Two coupled potential curves

A particle on the line with two internal states has H = −d²/dx² + [[V₁, C], [C, V₂]] (ħ²/2m = 1), with V₁ = x², V₂ = 4x² − 6x + 1 and C = 2. Enclose its lowest energy E₀.

Bounds are rounded outwards (lower ones down, upper ones up). Gaps and percentages come from the rounded numbers as printed.

Each channel obeys −d²/dx² ≥ W′ − W² with a W of its own. So with Uᵢ = Vᵢ + Wᵢ′ − Wᵢ², H ≥ E if U₁ > E and (U₁ − E)(U₂ − E) ≥ C² everywhere.

The uncoupled oscillators' W₁ = x and W₂ = 2x − 3/2 give the constants 1 and 3/4, so E₀ ≥ 7/8 − √((1/8)² + 4) = 7/8 − √257/8 > −1.129.

Take W₁ = 11x/12 − 5/12 and W₂ = 23x/12 − 5/4, and E = −21/20. Then
  U₁ − E = 23x²/144 + 55x/72 + 1291/720 = (23/144)(x + 55/23)² + 607/690
  U₂ − E = 47x²/144 − 29x/24 + 577/240
  (U₁ − E)(U₂ − E) − C² = 1081x⁴/20736 + 73x³/1296 + 479x²/10368 − 713x/2160 + 53707/172800 = (x − 1)²[(1081/20736)(x + 1665/1081)² + 60277/466992] + (1/16)(x + 16/135)² + 16673/291600
so E₀ ≥ −21/20 = −1.05.

Upper bound. Put exp(−a(x − bᵢ)²/2) in channel i, with overlap exp(−a(b₁ − b₂)²/4). For a = 5/3, b₁ = 1/3 and b₂ = 2/3, the channels' energies are 5/6 + 3/10 + 1/9 = 56/45 and 5/6 + 6/5 − 11/9 = 73/90, and their coupling is 2e^(−5/108). So E₀ ≤ 37/36 − √((13/60)² + 4e^(−5/54)) < −0.893.

So −1.050 ≤ E₀ ≤ −0.893, a gap of 9.8% of the height above the lower adiabatic curve's minimum (1.60). Numerically (uncertified) E₀ ≈ −0.9585. On the same scale the lower bounds −1.129 and −1.050 miss it by 11% and 5.7%, and the upper by 4.1%.